The Ising ferromagnet in a field on the stacked honeycomb lattice, from its Lee–Yang zeros

The infinite stacked honeycomb lattice has sites A and B in each cell (r₁,r₂,r₃). The bonds are A–A(0,0,1), A–B, A–B(−1,0,0), A–B(0,−1,0), B–B(0,0,1) and their translates, where a bare letter means cell 0. Relative to all spins up, each bond of unlike spins has weight u = e^(−2βJ) = 1/2, and each down spin z = e^(−2βh) = 2/3. Bound p = lim (ln Z)/N per site.

Bounds are rounded outwards (lower ones down, upper ones up), and the table's gaps come from the printed numbers.

By Lee and Yang all zeros lie at z = e^(iθ), so p is the mean of g(x) = ½ ln(1/9 + (2/3)x) over x = 2 − 2cos θ in [0, 4], and g's derivatives alternate in sign. The cluster expansion p = Σ bₖzᵏ gives cₖ = ⟨cos kθ⟩ = −k bₖ, and then ⟨x⟩ = 2 − 2c₁, ⟨x²⟩ = 6 − 8c₁ + 2c₂, and so on.

A cell has two sites of coordination 5, five bonds, no triangles and three four-rings. Expanding the density of down spins on Weitz's tree of self-avoiding walks gives:
b₁ = u⁵, so c₁ = −1/32
b₂ = (5/2)u⁸ − 3u¹⁰, so c₂ = −7/512
b₃ = 10u¹¹ − 25u¹³ + (46/3)u¹⁵, so c₃ ≈ −0.006897
b₄ = (3/2)u¹² + 44u¹⁴ − (729/4)u¹⁶ + 234u¹⁸ − (195/2)u²⁰, so c₄ ≈ −0.004282
b₅ = 18u¹⁵ + 183u¹⁷ − 1242u¹⁹ + 2553u²¹ − 2212u²³ + (3501/5)u²⁵, so c₅ ≈ −0.002756
b₆ = (9/2)u¹⁶ + (289/2)u¹⁸ + (1199/2)u²⁰ − (15827/2)u²² + (71527/3)u²⁴ − (65031/2)u²⁶ + (42549/2)u²⁸ − (10873/2)u³⁰, so c₆ ≈ −0.001894
The next cₖ are about −0.00133, −0.000963, −0.000710.

For k = 0, 1, …, the moments mₖ = ⟨xᵏ⟩ begin 1, 33/16, 1593/256, 170289/8192, then about 72.8362, 262.384. The means of (4 − x)xᵏ begin 31/16, 519/256, 33615/8192, 2703429/262144, then about 28.9603. These means, and the rules and series below, use the unrounded cₖ.

A Gauss, Radau or Lobatto rule replaces the spectrum by a few weighted nodes with the same moments up to order K, fixing none, one or both ends of x's range as nodes. The others are the roots of a polynomial that is orthogonal under the weight which vanishes at those ends. The rule integrates a Hermite interpolant of g, whose remainder has one sign, so rules with a node at 0 give lower bounds and the others upper bounds.
K = 1: Lobatto gives (31/64) g(0) + (33/64) g(4) ≈ −0.532 + 0.263, so p ≥ −0.269.
   Gauss gives g(33/16), so p ≤ 0.199.
K = 2: Radau gives (56/177) g(0) + (121/177) g(531/176) ≈ −0.348 + 0.257, so p ≥ −0.091.
   Radau gives (961/1465) g(519/496) + (504/1465) g(4) ≈ −0.0696 + 0.1757, so p ≤ 0.107.
K = 3: Lobatto gives 0.2340 g(0) + 0.5069 g(2.024) + 0.2591 g(4) ≈ −0.257 + 0.096 + 0.132, so p ≥ −0.029.
   Gauss, from the roots of 28672x² − 115824x + 60471, gives 0.4848 g(0.6160) + 0.51521 g(3.4236) ≈ −0.1577 + 0.2248, so p ≤ 0.068.
K = 4: Radau, from the roots of 1720064x² − 8646600x + 8751249, gives 0.1852 g(0) + 0.40079 g(1.4045) + 0.4140 g(3.622) ≈ −0.2035 + 0.0093 + 0.1918, so p ≥ −0.003.
   Radau, from the roots of x² − 3.037x + 1.060, gives 0.38314 g(0.4023) + 0.40943 g(2.635) + 0.20743 g(4) ≈ −0.1857 + 0.1279 + 0.1060, so p ≤ 0.049.

Gaps are relative to the last row's midpoint, p ≈ 0.0249.
K | p ≥ | p ≤ | gap/p
5 | 0.010 | 0.039 | 116%
6 | 0.016 | 0.033 | 68%
7 | 0.0201 | 0.0294 | 37%
8 | 0.0220 | 0.0276 | 22%
9 | 0.0232 | 0.0266 | 14%
These rules and 9 exact moments took 2 s. Up to K = 4 the lower rules don't beat the trivial p ≥ 0. The cluster expansion begins 1/48 + 7/2304 + 113/165888 + 2245/10616832 ≈ 0.02476. Over a range of z, until the bounds grow wide, K = 8 gives:
z | p ≥ | p ≤
1/10 | 0.003195 | 0.003196
1/4 | 0.008280 | 0.008281
1/2 | 0.01750 | 0.01793
2/3 | 0.0220 | 0.0276

The magnetization is M = ⟨(5/9)/(1/9 + (2/3)x)⟩. That function's derivatives have the opposite signs, so the K = 9 rules swap sides and give 0.907 ≤ M ≤ 0.973. Using only |cₖ| ≤ 1 beyond order 9 would leave a gap of 0.0090 in p, 2.6 times the one in the row K = 9.